The one-dimensional soft-Coulomb model of [He–He–H–H]³⁺

Three electrons on a continuous line repel by w(r) = 1/√(r² + 1), in atomic units. Fixed nuclei of charges 2, 2, 1 and 1 at x = −4.75, −2.25, 1.75 and 4.75 attract each with v(x) = −2/√((x + 4.75)² + 1) − 2/√((x + 2.25)² + 1) − 1/√((x − 1.75)² + 1) − 1/√((x − 4.75)² + 1). E is the lowest doublet, and E′ the second doublet. Nuclear repulsion is not included.

Bounds, including those on v, orbital energies and Onsager's cost, are rounded outwards (lower ones down, upper ones up). Gaps and the percentage recovered come from the printed numbers.

Cutting the line at ±12 with Neumann conditions can only lower E, and v ≥ −0.610 outside. With one, two or three electrons out there, their repulsion dropped and the rest bounded as below, the energy is at least −4.942 − 0.610 = −5.552, −2.785 − 2 × 0.610 = −4.005 or −3 × 0.610 = −1.830. So a lower bound for |x| < 12 holds on the whole line, up to −5.552.

At the nuclei, v(−4.75) = −2 − 2/√7.25 − 1/√43.25 − 1/√91.25 = −3.000, v(−2.25) = −2/√7.25 − 2 − 1/√17 − 1/√50 = −3.127, v(1.75) = −2/√43.25 − 2/√17 − 1 − 1/√10 = −2.105 and v(4.75) = −2/√91.25 − 2/√50 − 1/√10 − 1 = −1.808. Inside the cuts, orbitals 1 to 4 have energies of at least −2.785, −2.367, −1.891, −1.712. Dropping w gives E ≥ −2 × 2.785 − 2.367 = −7.937.

Onsager: w is positive definite, so the three electrons with countercharges 1, 1.1, 0.4 and 0.2 at −4.75, −2.25, 1.75 and 4.75 have energy ≥ 0, self-terms included. In place of their repulsion, v becomes −1/√((x + 4.75)² + 1) − 0.9/√((x + 2.25)² + 1) − 0.6/√((x − 1.75)² + 1) − 0.8/√((x − 4.75)² + 1), at a cost of ½(3 + 1² + 1.1² + 0.4² + 0.2²)w(0) + 1.1w(2.5) + 0.08w(3) + 0.44w(4) + 0.4w(6.5) + 0.22w(7) + 0.2w(9.5) ≤ 3.359. The new levels inside the cuts give E ≥ −2 × 1.338 − 1.089 − 3.359 = −7.124, recovering 53% of w's effect (about 1.53).

A preliminary trial state gives E ≤ −6.4. Bazley's inequality w ≥ P[P(w + c)⁻¹P]⁻¹P − c holds for any projection P and shift c > 0. If P keeps the orbital products with energy under the cutoff −6.4 + 3c, all others stay at or above −6.4, and a finite matrix gives the bound. Projected singly, the pairs in the orbitals (1,1,2), even or odd under exchange, would trade means for harmonic means:
pair | number | ⟨w⟩ | 1/⟨1/(w + 0.05)⟩ − 0.05
(1,1) even | 1 | 0.683 | 0.602
(1,2) odd | 1.5 | 0.580 − 0.146 ≈ 0.434 | 0.392
(1,2) even | 0.5 | 0.580 + 0.146 ≈ 0.726 | 0.652
First order is about −7.937 + 0.683 + 1.5 × 0.434 + 0.5 × 0.726 ≈ −6.240. The cutoff −6.25 keeps 22 doublets and gives −6.418. The best trial state's main configurations in the first eight orbitals have these uncertified weights.
orbitals | energy | in that matrix's lowest state | in the best trial state
(1,1,3) | −2 × 2.785 − 1.891 = −7.461 | 0.3954 | 0.4279
(1,1,2) | −2 × 2.785 − 2.367 = −7.937 | 0.3514 | 0.2908
(1,1,4) | −2 × 2.785 − 1.712 = −7.282 | 0.1733 | 0.1883
(1,2,3) | −2.785 − 2.367 − 1.891 = −7.043 | 0.0464 | 0.0452
(2,2,3) | −2 × 2.367 − 1.891 = −6.625 | 0.0135 | 0.0164
(1,3,4) | −2.785 − 1.891 − 1.712 = −6.388 | 0.0044 | 0.0079
(2,2,4) | −2 × 2.367 − 1.712 = −6.446 | 0.0064 | 0.0076
all others | – | 0.0092 | 0.0159

Rayleigh–Ritz with walls at ±12 gives upper bounds, and gaps are relative to w's effect, 1.53.
c | cutoff | Neumann states | lower | upper | gap | time
0.05 | −6.25 | 22 | −6.418 | −6.395 | 1.5% | 30 ms
0.3 | −5.5 | 71 | −6.4062 | −6.4009 | 0.35% | 40 ms
0.7 | −4.3 | 239 | −6.4037 | −6.4024 | 0.085% | 70 ms
1.5 | −1.9 | 1203 | −6.40292 | −6.40273 | 0.012% | 0.94 s
So −6.40292 ≤ E ≤ −6.40273. The trial state has ⟨Σw⟩ ≈ 1.10 and largest natural occupations 1.928, 1.002, 0.061, 0.007, with 1.07, 1.19, 0.59 and 0.15 electrons nearest to x = −4.75, −2.25, 1.75 and 4.75.

The same method encloses the other state.
state | bound without w (inside the cuts) | main orbitals and weight | lower | upper | minus E
second doublet | −7.519 | (1,1,2), 57% | −6.31682 | −6.31652 | [0.08591, 0.08640]

Moving the four nuclei gives:
spacings | nuclear repulsion | that plus E | E′ − E
1.5, 3, 2 | 4.4287 | [−3.1425, −3.1413] | [0.2697, 0.2723]
2, 3.5, 2.5 | 3.6443 | [−3.28820, −3.28745] | [0.16707, 0.16903]
2.5, 4, 3 | 3.083188 | [−3.31974, −3.31954] | [0.08591, 0.08640]
3, 4.5, 3.5 | 2.6670 | [−3.33137, −3.33066] | [0.05477, 0.05637]
4, 5.5, 4.5 | 2.0957 | [−3.3829, −3.3809] | [0.08952, 0.09163]
The total falls at each step outwards.